Kambe's coupling scheme for a Heisenberg magnet on a square pyramid

Site i has spin sᵢ and spin vector Sᵢ (ħ = 1). Find the lowest eigenvalue E₀, and the fields h at which the magnetization jumps when −hΣᵢ Sᵢᶻ is added, for
  (a) H = −S₁·S₃ + 2S₁·S₄ + 2S₁·S₅ − S₂·S₃ + 2S₂·S₄ + 2S₂·S₅ + 2S₃·S₄ + 2S₃·S₅, with all spins 1/2
  (b) H = −S₁·S₃ + S₁·S₄ + S₁·S₅ − S₂·S₃ + S₂·S₄ + S₂·S₅ + S₃·S₄ + S₃·S₅, with all spins 1
  (c) H = S₁·S₃ + S₁·S₄ + S₁·S₅ + S₂·S₃ + S₂·S₄ + S₂·S₅ + S₃·S₄ + S₃·S₅, with spin 1/2 on sites 1, 2, 4 and 5; 5/2 on site 3
  (d) H = 2S₁·S₃ + S₁·S₄ + S₁·S₅ + 2S₂·S₃ + S₂·S₄ + S₂·S₅ + S₃·S₄ + S₃·S₅, with all spins 1

(a) Let A = S₁ + S₂, B = A + S₃, C = S₄ + S₅, S = B + C. Then
  H = −A·S₃ + 2B·C = (1/2)A² − (3/2)B² − C² + S² + 3/8.
These squares commute, a group of spin p has the square p(p + 1), and only the triangle rule ties their spins. For each spin of each group, keep the least sum of the terms within it, with the spins of its two parts that reach it:
  For A, spin 0 gives 0; 1 gives 1
  For B, spin 1/2 from (0, 1/2) gives −9/8; 3/2 from (1, 1/2) gives 1 − 45/8 = −37/8
  For C, spin 0 gives 0; 1 gives −2
  For S, spin 1/2 from (3/2, 1) gives −37/8 − 2 + 3/4 = −47/8; 3/2 from (3/2, 1) gives −37/8 − 2 + 15/4 = −23/8; 5/2 from (3/2, 1) gives −37/8 − 2 + 35/4 = 17/8

So E₀ = −47/8 + 3/8 = −11/2, at total spin 1/2. Minimizing each square separately would give −13/2, 18% too low. The slopes of the lower convex hull of the last line are the fields: the magnetization jumps to 3/2 at h = 3 and to 5/2 at h = 5.

(b) With the same groups,
  H = −A·S₃ + B·C = (1/2)A² − B² − (1/2)C² + (1/2)S² + 1.
The least partial sums are
  For A, spin 0 gives 0; 1 gives 1; 2 gives 3
  For B, spin 0 from (1, 1) gives 1; 1 from (0, 1) gives −2; 2 from (1, 1) gives 1 − 6 = −5; 3 from (2, 1) gives 3 − 12 = −9
  For C, spin 0 gives 0; 1 gives −1; 2 gives −3
  For S, spin 0 from (2, 2) gives −5 − 3 = −8; 1 from (3, 2) gives −9 − 3 + 1 = −11; 2 from (3, 2) gives −9 − 3 + 3 = −9; 3 from (3, 2) gives −9 − 3 + 6 = −6; 4 from (3, 2) gives −9 − 3 + 10 = −2; 5 from (3, 2) gives −9 − 3 + 15 = 3

So E₀ = −11 + 1 = −10, at total spin 1. Minimizing each square separately would give −14, 40% too low. The magnetization jumps to 2 at h = 2, to 3 at h = 3, to 4 at h = 4 and to 5 at h = 5.

(c) With the same groups,
  H = A·S₃ + B·C = −(1/2)A² − (1/2)C² + (1/2)S² − 35/8.
The least partial sums are
  For A, spin 0 gives 0; 1 gives −1
  For B, spin 3/2 from (1, 5/2) gives −1; 5/2 from (1, 5/2) gives −1; 7/2 from (1, 5/2) gives −1
  For C, spin 0 gives 0; 1 gives −1
  For S, spin 1/2 from (3/2, 1) gives −1 − 1 + 3/8 = −13/8; 3/2 from (3/2, 1) gives −1 − 1 + 15/8 = −1/8; 5/2 from (3/2, 1) gives −1 − 1 + 35/8 = 19/8; 7/2 from (5/2, 1) gives −1 − 1 + 63/8 = 47/8; 9/2 from (7/2, 1) gives −1 − 1 + 99/8 = 83/8

So E₀ = −13/8 − 35/8 = −6, at total spin 1/2. Every square is at its own optimum. The magnetization jumps to 3/2 at h = 3/2, to 5/2 at h = 5/2, to 7/2 at h = 7/2 and to 9/2 at h = 9/2.

(d) With the same groups,
  H = 2A·S₃ + B·C = −A² + (1/2)B² − (1/2)C² + (1/2)S² − 2.
The least partial sums are
  For A, spin 0 gives 0; 1 gives −2; 2 gives −6
  For B, spin 0 from (1, 1) gives −2; 1 from (2, 1) gives −6 + 1 = −5; 2 from (2, 1) gives −6 + 3 = −3; 3 from (2, 1) gives −6 + 6 = 0
  For C, spin 0 gives 0; 1 gives −1; 2 gives −3
  For S, spin 0 from (1, 1) gives −5 − 1 = −6; 1 from (1, 2) gives −5 − 3 + 1 = −7; 2 from (1, 2) gives −5 − 3 + 3 = −5; 3 from (1, 2) gives −5 − 3 + 6 = −2; 4 from (2, 2) gives −3 − 3 + 10 = 4; 5 from (3, 2) gives −3 + 15 = 12

So E₀ = −7 − 2 = −9, at total spin 1. Minimizing each square separately would give −11, 22% too low. The magnetization jumps to 2 at h = 2, to 3 at h = 3, to 4 at h = 6 and to 5 at h = 8.